C₂¹¹⁺ at a bond length of 3, lowest δg state: bounding the mean distance from a nucleus from both sides by a moment bootstrap

An electron moves around two fixed nuclei on the z axis: A, of charge 6, at z = −1.5, and B, of charge 6, at z = 1.5. Its distances are a from A and b from B. E is the lowest level with angular momentum 2 about the z axis. In atomic units, without the constant Coulomb energy between A and B,
  H = −∇²/2 + V, with V = −6/a − 6/b.
Take it as known from a trial state that E ≤ −4.0532. The trial state's other means are not bounds, however. The task is to bound the mean distance from a nucleus in the exact state, without a basis set.

The configurations are |a − b| ≤ 3 ≤ a + b. Let c = (a² + b² − 9)/(2ab), the cosine of the angle between the directions to A and B. The lowest state is unique and has no nodes beyond those that its symmetry forces, so it is χ times a function of a and b that is symmetric in a and b, where χ = (x + iy)². As ∇²χ = 0, ∇²(χf) = χΔf, where Δf = ∇²f + 2∇χ·∇f/χ. Then
  |∇a|² = 1, |∇b|² = 1, ∇a·∇b = c, Δa = 6/a, Δb = 6/b.
The quantity to bound is the mean of O = a/2 + b/2. In the trial state, which comes from a large variational calculation, this mean is about 2.332 (computed).

Let ψ be the lowest state, ⟨X⟩ the mean of X with weight |ψ|², and g = ∇ ln(ψ/χ). For any function f, ⟨f(H − E)⟩ = 0, which after integrating by parts reads
  ⟨f|g|²/2 + f(V − E) − Δf/4⟩ = 0.
For any vector field Y, integrating by parts gives
  ⟨Y·g + div Y/2⟩ = 0,
where div includes the weight |χ|², so that div(h∇v) = ∇h·∇v + hΔv. Here Y and ∇f must stay bounded near the charges, have no jumps, and grow at most like a power, so that no boundary term is left. The bootstrap keeps a few of these identities, forgets that they come from a wave function, and allows any probability distribution of the configuration and of g that satisfies them. The bound is the most extreme mean of any allowed distribution. An identity that this distribution already satisfies can't improve it alone. One that it violates may not either, if other distributions tie with it. To prove a bound, add the identities with multipliers, so that f and Y become sums. Completing the square in g gives
  ⟨f(V − E) − Δf/4 + div Y/2 − |Y|²/(2f)⟩ ≤ 0, provided that f ≥ 0.
As f ≥ 0, this stays true with E raised to −4.0532. Call the function in these brackets U. Then if O + U ≥ C everywhere, ⟨O⟩ ≥ C, and if O − U ≤ C everywhere, ⟨O⟩ ≤ C. “Proved” means that this was verified rigorously for all configurations by Bernstein subdivision. Proved bounds are rounded outwards. Limits are for ε → 0⁺, and a vanishing probability can still add to a mean that is large there. The distributions are rounded, so they meet even the kept identities only to within about 3% of their terms.

Each round scans a list of 16 simple identities for single additions, taking each f with its matching Y. It also looks for groups, by adding all the identities up to some degree and, if they gain, dropping the least useful in turn. It sets aside additions that gain too little, are numerically doubtful, or would bring more than 6 new identities or 14 in all. Of the rest it keeps the one with the largest estimate of ln(old gap/new gap)/(n + 1), even if another has a better bound. Here n is the number of identities added, and the gap is to the trial state's mean of O. Any other additions shown are picked afterwards, and only if their bounds are worse and don't nearly tie. The tests on the distributions also come afterwards, and play no part in the choice.

First the lower bound. Start with (1) and (2):
  (1) f = 1: ⟨|g|²⟩/2 − 6⟨1/a⟩ − 6⟨1/b⟩ − E = 0.
  (2) Y = ∇a + ∇b: ⟨∇a·g⟩ + ⟨∇b·g⟩ + 3⟨1/a⟩ + 3⟨1/b⟩ = 0.
With f = 0.03 and Y = 0.08∇a + 0.08∇b, ⟨O⟩ ≥ 1.7 is proved.

Round 1. Some of the candidate identities:
  (3) f = a + b: ⟨(a + b)|g|²⟩/2 − 3⟨1/a⟩/2 − 3⟨1/b⟩/2 − 12 − 6⟨a/b⟩ − 6⟨b/a⟩ − E⟨a + b⟩ = 0.
  (4) Y = a∇b + b∇a: ⟨b∇a·g⟩ + ⟨a∇b·g⟩ + 3⟨a/b⟩ + 3⟨b/a⟩ + ⟨c⟩ = 0.
  (5) f = a² + b²: ⟨(a² + b²)|g|²⟩/2 − 7 − 6⟨a²/b⟩ − 6⟨a⟩ − 6⟨b²/a⟩ − 6⟨b⟩ − E⟨a² + b²⟩ = 0.
  (6) Y = a²∇b + b²∇a: ⟨b²∇a·g⟩ + ⟨a²∇b·g⟩ + 3⟨a²/b⟩ + 3⟨b²/a⟩ + ⟨ac⟩ + ⟨bc⟩ = 0.
  (7) Y = a²∇a + b²∇b: ⟨a²∇a·g⟩ + ⟨b²∇b·g⟩ + 4⟨a⟩ + 4⟨b⟩ = 0.
Adding identities to those kept so far would give (computed):
  (3) and (4): ⟨O⟩ ≥ 2.07
  (5), (6) and (7): ⟨O⟩ ≥ 2.06
Keep (3) and (4). Leaving one of them out would give, for example (computed):
  (3) alone: no gain (meaning under about 1% of what is left to gain)
With f = 0.14 + 0.12a + 0.12b and Y = (0.2 + 0.4b)∇a + (0.2 + 0.4a)∇b, ⟨O⟩ ≥ 2.06 is proved.
The allowed distribution with the smallest ⟨O⟩ is about this one (computed), which no wave function has:
  probability 0.68 at a = 2.39, b = 1.17 (on the side of B), with g = −1.18∇a − 2.04∇b
  probability 0.32 at a = 4.2, b = 1.2 (on the axis, on the side of B), with g = −0.863∇a − 2.39∇b

Round 2. Some of the candidate identities, tested on this distribution with E = −4.0532:
  (8) f = a²b + ab²: ⟨(a²b + ab²)|g|²⟩/2 − 3⟨a²/b⟩/2 − 7⟨a⟩/2 − 3⟨b²/a⟩/2 − 7⟨b⟩/2 − 6⟨a²⟩ − 12⟨ab⟩ − ⟨ac⟩ − 6⟨b²⟩ − ⟨bc⟩ − E⟨a²b + ab²⟩ = 0.
    Here the left side is 59.3 − 12.0 − 10.4 − 0.7 − 4.1 − 57.2 − 42.2 − 0.8 − 8.3 − 0.1 + 62.7 ≈ −13.8.
  (9) Y = a²b∇b + ab²∇a: ⟨ab²∇a·g⟩ + ⟨a²b∇b·g⟩ + 7⟨a²⟩/2 + 7⟨b²⟩/2 + 2⟨abc⟩ = 0.
    Here the left side is −7.4 − 29.5 + 33.4 + 4.9 + 1.9 ≈ 3.3.
  (10) Y = a∇a + b∇b: ⟨a∇a·g⟩ + ⟨b∇b·g⟩ + 7 = 0.
    Here the left side is −5.15 − 2.55 + 7.00 ≈ −0.70.
  (11) Y = a²b∇a + ab²∇b: ⟨a²b∇a·g⟩ + ⟨ab²∇b·g⟩ + 8⟨ab⟩ + ⟨a²c⟩/2 + ⟨b²c⟩/2 = 0.
    Here the left side is −24.2 − 9.9 + 28.1 + 2.2 + 0.07 ≈ −3.7.
  (12) f = ab: ⟨ab|g|²⟩/2 − 3⟨a/b⟩/2 − 3⟨b/a⟩/2 − 6⟨a⟩ − 6⟨b⟩ − ⟨c⟩/2 − E⟨ab⟩ = 0.
    Here the left side is 12.2 − 3.8 − 0.6 − 17.8 − 7.1 − 0.04 + 14.2 ≈ −2.9.
  (13) Y = ab∇a + ab∇b: ⟨ab∇a·g⟩ + ⟨ab∇b·g⟩ + ⟨a(7 + c)⟩/2 + ⟨b(7 + c)⟩/2 = 0.
    Here the left side is −6.2 − 8.4 + 10.8 + 4.2 ≈ 0.4.
Adding identities to those kept so far would give (computed):
  (10): ⟨O⟩ ≥ 2.129
  (8), (9) and (11): ⟨O⟩ ≥ 2.191
  (12) and (13): no gain
Keep (8), (9) and (11). Leaving one of them out would give, for example (computed):
  (8) and (9) alone: no gain
  (8) and (11) alone: no gain
With f = 0.768 + 0.106a + 0.106b + 0.0005a²b + 0.0005ab² and Y = (0.73 + 0.5b − 0.04a²b + 0.04ab²)∇a + (0.73 + 0.5a + 0.04a²b − 0.04ab²)∇b, ⟨O⟩ ≥ 2.187 is proved.
The allowed distribution with the smallest ⟨O⟩ is about this one (computed), which no wave function has:
  probability 0.703 at a = 2.82, b = 1.2 (on the side of B), with g = −0.925∇a − 1.96∇b
  probability 0.26 at a = 3.59, b = 1.94 (on the side of B), with g = −0.903∇a − 2.17∇b
  probability 0.037 at a = 2, b = 1 (between A and B, on the side of B), with g = −1.06∇a − 1.66∇b
  probability 0.042ε at a = 3 + ε, b = ε (at B), with g = −0.672∇a − 2.05∇b

Round 3. Some of the candidate identities, tested on this distribution with E = −4.0532:
  (6) as above.
    Here the left side is −3.1 − 20.3 + 20.7 + 2.0 + 0.6 + 0.3 ≈ 0.2.
  (12) as above.
    Here the left side is 12.8 − 3.5 − 0.7 − 17.9 − 8.3 − 0.07 + 17.3 ≈ −0.4.
  (13) as above.
    Here the left side is −6.2 − 9.7 + 10.7 + 5.0 ≈ −0.2.
  (10) as above.
    Here the left side is −3.97 − 3.07 + 7.00 ≈ −0.04.
Adding identities to those kept so far would give (computed):
  (6): no gain
  (10): ⟨O⟩ ≥ 2.211
  (12) and (13): ⟨O⟩ ≥ 2.293
Keep (12) and (13). Leaving one of them out would give, for example (computed):
  (12) alone: ⟨O⟩ ≥ 2.193
  (13) alone: ⟨O⟩ ≥ 2.194
With f = 2.0863 + 0.6554a + 0.6554b − 0.75ab + 0.0406a²b + 0.0406ab² and Y = (2.19 + 1.81b − 0.9ab + 0.086a²b + 0.006ab²)∇a + (2.19 + 1.81a − 0.9ab + 0.006a²b + 0.086ab²)∇b, ⟨O⟩ ≥ 2.292 is proved.
One more round was tried, but did not end in a better proved bound.

Now the upper bound. Start with (1) and (2).
No bound is found with these alone, so the search first adds (5), (6) and (7).
With f = 0.2 + 0.11a² + 0.11b² and Y = (0.22 + 0.03a² + 0.24b²)∇a + (0.22 + 0.24a² + 0.03b²)∇b, ⟨O⟩ ≤ 2.382 is proved.
The allowed distribution with the largest ⟨O⟩ is about this one (computed), which no wave function has:
  probability 0.86 at a = 3.36, b = 1.68 (on the side of B), with g = −0.705∇a − 1.72∇b
  probability 0.14 at a = 2.1, b = 0.9 (between A and B, on the side of B), with g = −0.706∇a − 1.68∇b
  probability 0.025ε at a = 3 + ε, b = ε (at B), with g = −0.41∇a − 2∇b

Round 1. Some of the candidate identities, tested on this distribution with E = −4.0532:
  (3) as above.
    Here the left side is 10.1 − 0.5 − 1.0 − 12.0 − 12.7 − 2.9 + 19.3 ≈ 0.3.
  (12) as above.
    Here the left side is 11.2 − 3.2 − 0.7 − 19.1 − 9.4 − 0.1 + 20.7 ≈ −0.6.
  (10) as above.
    Here the left side is −4.00 − 3.07 + 7.00 ≈ −0.07.
  (13) as above.
    Here the left side is −6.9 − 10.2 + 11.6 + 5.8 ≈ 0.3.
  (4) as above.
    Here the left side is −2.02 − 6.18 + 6.37 + 1.47 + 0.25 ≈ −0.11.
Adding identities to those kept so far would give (computed):
  (10): ⟨O⟩ ≤ 2.376
  (13): ⟨O⟩ ≤ 2.380
  (3), (4) and (12): ⟨O⟩ ≤ 2.358
Keep (3), (4) and (12). Leaving one of them out would give, for example (computed):
  (3) and (12) alone: ⟨O⟩ ≤ 2.367
  (3) and (4) alone: ⟨O⟩ ≤ 2.373
With f = −0.189 + 0.138a + 0.138b + 0.109a² − 0.04ab + 0.109b² and Y = (−0.008 + 0.18b + 0.043a² + 0.21b²)∇a + (−0.008 + 0.18a + 0.21a² + 0.043b²)∇b, ⟨O⟩ ≤ 2.36 is proved.
The allowed distribution with the largest ⟨O⟩ is about this one (computed), which no wave function has:
  probability 0.866 at a = 3.09, b = 1.69 (on the side of B), with g = −0.81∇a − 1.66∇b
  probability 0.09 at a = 2.15, b = 0.85 (between A and B, on the side of B), with g = −0.675∇a − 1.88∇b
  probability 0.044 at a = 4.9, b = 1.9 (on the axis, on the side of B), with g = −0.627∇a − 1.79∇b
  probability 0.069ε² at a = 1/ε + 3, b = 1/ε (far away, on the axis, on the side of B), with g = −1.42∇a − 1.42∇b
  probability 0.044ε at a = 3 + ε, b = ε (at B), with g = −0.31∇a − 2.01∇b

Round 2. Some of the candidate identities, tested on this distribution with E = −4.0532:
  (14) f = a³ + b³: ⟨(a³ + b³)|g|²⟩/2 − 6⟨a⟩ − 6⟨b⟩ − 6⟨a³/b⟩ − 6⟨a²⟩ − 6⟨b³/a⟩ − 6⟨b²⟩ − E⟨a³ + b³⟩ = 0.
    Here the left side tends to +∞.
  (15) Y = a³∇b + b³∇a: ⟨b³∇a·g⟩ + ⟨a³∇b·g⟩ + 3⟨a³/b⟩ + 3⟨b³/a⟩ + 3⟨a²c⟩/2 + 3⟨b²c⟩/2 = 0.
    Here the left side tends to −∞.
  (16) Y = a³∇a + b³∇b: ⟨a³∇a·g⟩ + ⟨b³∇b·g⟩ + 9⟨a²⟩/2 + 9⟨b²⟩/2 = 0.
    Here the left side tends to −∞.
  (13) as above.
    Here the left side is −7.1 − 10.1 + 11.2 + 5.9 ≈ −0.1.
  (8) as above.
    Here the left side tends to +∞.
  (9) as above.
    Here the left side tends to −∞.
  (11) as above.
    Here the left side tends to −∞.
  (10) as above.
    Here the left side is −3.90 − 3.11 + 7.00 ≈ −0.01.
Adding identities to those kept so far would give (computed):
  (14), (15) and (16): ⟨O⟩ ≤ 2.3426
  (13): ⟨O⟩ ≤ 2.3575
  (8), (9) and (11): ⟨O⟩ ≤ 2.3553
  (10): ⟨O⟩ ≤ 2.3563
Keep (14), (15) and (16). Leaving one of them out would give, for example (computed):
  (14) and (15) alone: ⟨O⟩ ≤ 2.3432
  (14) and (16) alone: ⟨O⟩ ≤ 2.3536
With f = −0.5825 + 0.223a + 0.223b − 0.01818a² − 0.006ab − 0.01818b² + 0.024a³ + 0.024b³ and Y = (−0.396 + 0.2b + 0.1a² − 0.073b² − 0.005a³ + 0.065b³)∇a + (−0.396 + 0.2a − 0.073a² + 0.1b² + 0.065a³ − 0.005b³)∇b, ⟨O⟩ ≤ 2.3431 is proved.
The allowed distribution with the largest ⟨O⟩ is about this one (computed), which no wave function has:
  probability 0.69 at a = 2.8, b = 1.57 (on the side of B), with g = −0.832∇a − 1.56∇b
  probability 0.2 at a = 3.93, b = 2.41 (on the side of B), with g = −0.831∇a − 1.71∇b
  probability 0.059 at a = 3.5, b = 0.7 (on the side of B), with g = −0.647∇a − 1.96∇b
  probability 0.051 at a = 2.2, b = 0.8 (between A and B, on the side of B), with g = −0.743∇a − 1.82∇b

Round 3. Some of the candidate identities, tested on this distribution with E = −4.0532:
  (8) as above.
    Here the left side is 58 − 9 − 11 − 1 − 6 − 57 − 62 − 0.8 − 18 − 0.5 + 106 ≈ −1.
  (11) as above.
    Here the left side is −24.3 − 18.6 + 41.3 + 1.6 + 0.5 ≈ 0.5.
  (10) as above.
    Here the left side is −3.90 − 3.05 + 7.00 ≈ 0.05.
Adding identities to those kept so far would give (computed):
  (10): ⟨O⟩ ≤ 2.3422
  (8) and (11): ⟨O⟩ ≤ 2.3397
Keep (8) and (11). Leaving one of them out would give, for example (computed):
  (8) alone: no gain
  (11) alone: ⟨O⟩ ≤ 2.3412
With f = −0.3844 + 0.05a + 0.05b + 0.01612a² + 0.012ab + 0.01612b² + 0.021a³ + 0.004a²b + 0.004ab² + 0.021b³ and Y = (−0.275 − 0.12b + 0.073a² + 0.035b² − 0.003a³ + 0.02a²b + 0.05b³)∇a + (−0.275 − 0.12a + 0.035a² + 0.073b² + 0.05a³ + 0.02ab² − 0.003b³)∇b, ⟨O⟩ ≤ 2.34 is proved.
One more round was tried, but did not end in a better proved bound.

Together, 2.292 ≤ ⟨O⟩ ≤ 2.34.